Euler–Rayleigh sums for a finite-range well in two dimensions

(a) A particle in two dimensions has H = p² − λv, with ħ = 1, v = 2 − r for r < 1 and v = 0 beyond. Enclose the coupling λ₁ above which it has a negative level with angular momentum ℓ = 3. Also bound the next such coupling λ₂ with the same symmetry.
(b) As in (a), with v = 4 − r in place of 2 − r.

Bounds are rounded outwards (lower ones down, upper ones up). Gaps and percentages come from the rounded numbers as printed.

(a) Writing ψ = r³e^(3iθ)f(r) makes f a radial function in 8 dimensions, with ∇²f = f″ + 7f′/r and weight r⁷. At zero energy f ∝ 1/r⁶ outside, so f′(1) = −6f(1). The regular solution of −∇²f = λvf is Σ(−λ)ᵏfₖ, with f₀ = 1, and each rⁿ in vfₖ puts rⁿ⁺²/((n + 2)(n + 8)) into fₖ₊₁. With cₖ = fₖ(1) + fₖ′(1)/6, Σ(−λ)ᵏcₖ is entire of order ½ and equals Π(1 − λ/λⱼ). Newton's identities give sₖ = Σλⱼ⁻ᵏ, and sₖ^(−1/k) < λ₁ < sₖ₋₁/sₖ.

Order 1:
  f₁ = r²/8 − r³/27
  c₁ = 1/6 − 1/18 = 1/9
  s₁ = c₁ = 1/9
so λ₁ ≥ 9.

Order 2:
  f₂ = r⁴/160 − 43r⁵/11880 + r⁶/1944
  c₂ = 1/96 − 43/6480 + 1/972 = 187/38880
  s₂ = c₁s₁ − 2c₂ = 1/81 − 187/19440 = 53/19440
so λ₁ ≥ 19.1 and λ₁ ≤ 40.8.

Order 3:
  f₃ = r⁶/5760 − 641r⁷/4324320 + 71r⁸/1710720 − r⁹/262440
  c₃ = 1/2880 − 641/1995840 + 497/5132160 − 1/104976 = 7331/64665216
  s₃ = c₁s₂ − c₂s₁ + 3c₃ = 53/174960 − 187/349920 + 7331/21555072 = 11707/107775360
so λ₁ ≥ 20.95 and λ₁ ≤ 25.1.

So 20.95 ≤ λ₁ ≤ 25.10, a gap of 19% of λ₁ itself. Numerically (uncertified) λ₁ ≈ 21.550. On the same scale the lower bounds 9.00, 19.10 and 20.95 miss it by 58%, 11% and 2.8%, and the upper bounds 40.80 and 25.10 by 89% and 16%.

Removing the first term from s₂, which works best, gives λ₂ ≥ (53/19440 − 1/25.1²)^(−1/2) ≥ 29.6, against about 52.0 (uncertified).

(b) Order 1:
  f₁ = r²/4 − r³/27
  c₁ = 1/3 − 1/18 = 5/18
  s₁ = c₁ = 5/18
so λ₁ ≥ 3.6.

Order 2:
  f₂ = r⁴/40 − 43r⁵/5940 + r⁶/1944
  c₂ = 1/24 − 43/3240 + 1/972 = 143/4860
  s₂ = c₁s₁ − 2c₂ = 25/324 − 143/2430 = 89/4860
so λ₁ ≥ 7.38 and λ₁ ≤ 15.17.

Order 3:
  f₃ = r⁶/720 − 641r⁷/1081080 + 71r⁸/855360 − r⁹/262440
  c₃ = 1/360 − 641/498960 + 497/2566080 − 1/104976 = 271151/161663040
  s₃ = c₁s₂ − c₂s₁ + 3c₃ = 89/17496 − 143/17496 + 271151/53887680 = 104831/53887680
so λ₁ ≥ 8.01 and λ₁ ≤ 9.42.

So 8.01 ≤ λ₁ ≤ 9.42, a gap of 17% of λ₁ itself. Numerically (uncertified) λ₁ ≈ 8.197. On the same scale the lower bounds 3.60, 7.38 and 8.01 miss it by 56%, 10% and 2.3%, and the upper bounds 15.17 and 9.42 by 85% and 15%.

Removing the first term from s₂, which works best, gives λ₂ ≥ (89/4860 − 1/9.42²)^(−1/2) ≥ 11.9, against about 21.1 (uncertified).